A dilute three-dimensional Bose gas with three repulsive steps

Spinless bosons fill space, with ħ = mass = 1 and a pair potential v(r) that is 100 up to r = 0.4, 16 up to r = 0.9, 1 up to r = 1 and 0 beyond. We bound the ground-state energy per particle, e, in the thermodynamic limit, at the densities n = 0.00001, n = 5×10⁻⁷, n = 2×10⁻⁹ and n = 10⁻¹⁷.

Bounds on e are rounded outwards (lower ones down, upper ones up), and the gaps between them come from the printed numbers. Each k² is rounded down.

Solve ∇²f = vf outwards, with sinh(κr)/r and cosh(κr)/r, κ = √v: κ = 10 gives f′/f = 7.507 at r = 0.4, κ = 4 gives f′/f = 2.952 at r = 0.9 and κ = 1 gives f′/f = 1.963 at r = 1. Matching 1 − a/r gives the scattering length a = 1.963/2.963 = 0.6625. Energies marked * are in units of the dilute limit, 2πna. The mean field would give e* ≤ 8.710.

Dyson's lemma. If −∇²f + vf = k²f has f > 0 and f′ ≥ 0 up to R, then integrating along rays in the other particles' Voronoi cells gives H ≥ k²X/2, where X counts the particles with a neighbour within R. The others form a packing, so their share is at most √2/(nR³) (Hales), and e ≥ k²(1 − share)/2.

From above, take such an f with f′(b) just above 0, scaled to 1 from b on. Its product over pairs has e = (n/2)∫g(v − ½∇²ln f) (Jackson–Feenberg). The bracket is nonnegative, and as f ≤ 1 the pair distribution obeys g ≤ f²/(1 − h)², with h = n∫(1 − f²). So e ≤ e₂/(1 − h)², where e₂ = (n/2)∫(f′² + vf²).

Quantity | n = 0.00001 | n = 5×10⁻⁷ | n = 2×10⁻⁹ | n = 10⁻¹⁷
na³ | 2.91×10⁻⁶ | 1.45×10⁻⁷ | 5.82×10⁻¹⁰ | 2.91×10⁻¹⁸
R | 66 | 180 | 1100 | 700000
k² | 0.00000703 | 3.43×10⁻⁷ | 1.49×10⁻⁹ | 5.79×10⁻¹⁸
packed share | 0.4919 | 0.485 | 0.531 | 0.412
e* ≥ | 0.0429 | 0.0424 | 0.0419 | 0.0408
b | 20 | 60 | 400 | 200000
h | 0.00677 | 0.00302 | 0.000534 | 6.67×10⁻⁷
e₂* | 1.0412 | 1.0134 | 1.0020 | 1.0000
e* ≤ | 1.0555 | 1.0196 | 1.0031 | 1.0001

Cells (Lieb–Yngvason). In Neumann cells of side ℓ, keep a share η of the kinetic energy, with gap Δ = ηπ²/(2ℓ²), and turn the rest into UX, with U = (1 − η)k²/2. In the constant state |0⟩ of p particles, let q be the chance that a pair is within R, and q₀ ≤ 1 its value without walls. Then ⟨X⟩ ≥ x = p(q/q₀)(1 − (1 − q₀)^(p−1)), and counting pairs gives ⟨X²⟩/⟨X⟩ ≤ w = min(p, p(p − 1)q[2 + (p − 2)(4q₀ + (p − 3)q)]/x). Since X ≥ X|0⟩⟨0|X/⟨X⟩, the cell's energy Eₚ is at least the smaller root of E² − (Δ + Uw)E + ΔUx, and E₁ = 0. If Eₚ ≥ μp − c up to a p at which Eₚ ≥ μp, superadditivity extends that to all p, and e ≥ μ − c/(nℓ³). The tables show a few p, and their x, w and Eₚ* use unrounded inputs.

n = 0.00001: ℓ = 67, R = 22, k² = 0.000197 and η = 0.41 give Δ* = 10.8, U* = 1.40 and q = 0.09941. Take μ* = 0.3652.
p | 2 | 6 | 10
x | 0.1988 | 2.220 | 5.123
w | 2.000 | 6.000 | 10.00
Eₚ* | 0.2244 | 1.944 | 3.666
Eₚ* − μ*p | −0.506 | −0.2472 | 0.014
The worst of all p ≤ 10 is p = 2, so e* ≥ 0.3652 − 0.506/3.00763, which certifies 0.196.

n = 5×10⁻⁷: ℓ = 200, R = 56, k² = 0.0000115 and η = 0.35 give Δ* = 20.7, U* = 1.80 and q = 0.06566. Take μ* = 0.4853.
p | 2 | 3 | 9 | 15
x | 0.1313 | 0.3759 | 3.456 | 7.936
w | 2.000 | 2.482 | 9.000 | 15.00
Eₚ* | 0.2027 | 0.5684 | 3.901 | 7.326
Eₚ* − μ*p | −0.7679 | −0.8875 | −0.4667 | 0.0465
The worst of all p ≤ 15 is p = 3, so e* ≥ 0.4853 − 0.8875/4, which certifies 0.263.

n = 2×10⁻⁹: ℓ = 1500, R = 270, k² = 1.01×10⁻⁷ and η = 0.21 give Δ* = 55.3, U* = 4.79 and q = 0.01978. Take μ* = 0.8324.
p | 2 | 3 | 6 | 13 | 19
x | 0.03956 | 0.1172 | 0.5651 | 2.703 | 5.527
w | 2.000 | 2.124 | 2.760 | 5.994 | 11.06
Eₚ* | 0.1620 | 0.4779 | 2.260 | 9.629 | 15.84
Eₚ* − μ*p | −1.5028 | −2.0193 | −2.7344 | −1.1922 | 0.0244
The worst of all p ≤ 19 is p = 6, so e* ≥ 0.8324 − 2.7344/6.75, which certifies 0.427.

n = 10⁻¹⁷: ℓ = 1.9×10⁶, R = 96000, k² = 2.24×10⁻¹⁵ and η = 0.044 give Δ* = 1440, U* = 25.7 and q = 0.0005101. Take μ* = 1.6864.
p | 2 | 34 | 69 | 178 | 286
x | 0.001020 | 0.5674 | 2.351 | 15.33 | 38.55
w | 2.000 | 2.598 | 4.481 | 18.97 | 47.05
Eₚ* | 0.025341 | 14.082 | 58.166 | 362.98 | 753.35
Eₚ* − μ*p | −3.347459 | −43.2556 | −58.1956 | 62.8008 | 271.0396
The worst of all p ≤ 286 is p = 69, so e* ≥ 1.6864 − 58.1956/68.59, which certifies 0.837.

Result | n = 0.00001 | n = 5×10⁻⁷ | n = 2×10⁻⁹ | n = 10⁻¹⁷
e* ≥, cells reoptimized for Temple's Ux(Δ − Uw)/(Δ − Ux) | 0.170 | 0.238 | 0.398 | 0.836
best gap/upper bound | 81% | 74% | 57% | 16%